Two electrons in a tilted box with a barrier, in one dimension

Two electrons (ħ = m = 1) move in the continuum between hard walls at x = ±3, in the potential v(x) = 0.05x + 4χ[−0.25, 0.25], where χ is 1 on its interval and 0 elsewhere. They have the softened Coulomb repulsion w(r) = 1/√(r² + 0.25). E is the lowest singlet, and E′ the lowest triplet.

Bounds, including those on w, one-electron levels and Onsager's cost, are rounded outwards (lower ones down, upper ones up). Tabulated gaps come from the printed numbers.

The lowest one-electron levels are:
orbital | free wavenumber | energy to first order in v | certified at least
1 | (1/6)π | 0.137 + 0.663 | 0.411
2 | (1/3)π | 0.548 + 0.015 | 0.593
3 | (1/2)π | 1.234 + 0.633 | 1.781
4 | (2/3)π | 2.193 + 0.058 | 2.252
Dropping w gives E ≥ 2 × 0.411 = 0.822, and w ≥ w(6) ≥ 0.166 raises that to 0.988.

Onsager: w is positive definite, so the two electrons with countercharges 0.8 and 0.7 at −1.5 and 1.5 have energy ≥ 0, self-terms included. In place of their repulsion, v gains 0.8w(|x + 1.5|) + 0.7w(|x − 1.5|), at a cost of ½(2 + 0.8² + 0.7²)w(0) + 0.56w(3) ≤ 3.315. The new levels give E ≥ 2 × 1.784 − 3.315 = 0.253, worse than dropping w.

A preliminary trial state gives E ≤ 1.37. Bazley's inequality w ≥ P[P(w + c)⁻¹P]⁻¹P − c holds for any projection P and shift c > 0. If P keeps the orbital products with energy under the cutoff 1.37 + c, all others stay at or above 1.37, and a finite matrix gives the bound. For the orbitals (1,1) alone, ⟨w⟩ ≈ 1.134 would become 1/0.6034 − 0.7 ≈ 0.957 at c = 0.7. The cutoff 2.07 keeps (1,1), (1,2) and (2,2), where 1/(w + 0.7) ≈ [[0.603, −0.139, −0.084], [−0.139, 0.769, 0.145], [−0.084, 0.145, 0.614]]. From unrounded entries and orbital energies, H becomes [[1.8693, 0.2820, 0.1736], [0.2820, 1.7120, −0.2928], [0.1736, −0.2928, 2.2081]], which gives 1.362. The final trial state's main configurations in the first eight orbitals have these uncertified weights.
orbitals | energy | in that matrix's lowest state | in the final trial state
(1,2) | 0.411 + 0.593 = 1.004 | 0.5643 | 0.5620
(1,1) | 2 × 0.411 = 0.822 | 0.2973 | 0.2903
(2,2) | 2 × 0.593 = 1.186 | 0.1384 | 0.1386
(1,3) | 0.411 + 1.781 = 2.192 | left out | 0.0071
(2,3) | 0.593 + 1.781 = 2.374 | left out | 0.0014
(1,4) | 0.411 + 2.252 = 2.663 | left out | 0.0002
(3,3) | 2 × 1.781 = 3.562 | left out | 0.0002
all others | – | under 0.0005 | 0.0002

Rayleigh–Ritz gives upper bounds, and gaps are relative to w's effect, 0.543.
c | cutoff | states | lower | upper | gap | time
0.7 | 2.07 | 3 | 1.362 | 1.382 | 3.7% | 40 ms
3 | 4.37 | 9 | 1.36509 | 1.36537 | 0.052% | 40 ms
10 | 11.37 | 29 | 1.365171 | 1.365248 | 0.014% | 40 ms
30 | 31.37 | 85 | 1.365174 | 1.365242 | 0.013% | 50 ms
So 1.365174 ≤ E ≤ 1.365242. Even without w, the enclosures of the orbital energies would leave a gap of 0.00010. The trial state has ⟨w⟩ ≈ 0.376 and largest natural occupations 1.240, 0.759, 0.001, under 0.001.

The same method encloses the other state.
state | bound without w | main orbitals and weight | lower | upper | minus E
lowest triplet | 1.004 | (1,2), 99% | 1.375483 | 1.375541 | [0.010241, 0.010367]

Other repulsions give:
w | E | E′ − E
0.1/√(r² + 0.25) | [0.92737, 0.92749] | [0.11567, 0.11587]
0.25/√(r² + 0.25) | [1.04172, 1.04184] | [0.05794, 0.05814]
0.5/√(r² + 0.25) | [1.16651, 1.16661] | [0.02637, 0.02655]
1.5/√(r² + 0.25) | [1.54826, 1.54832] | [0.00514, 0.00526]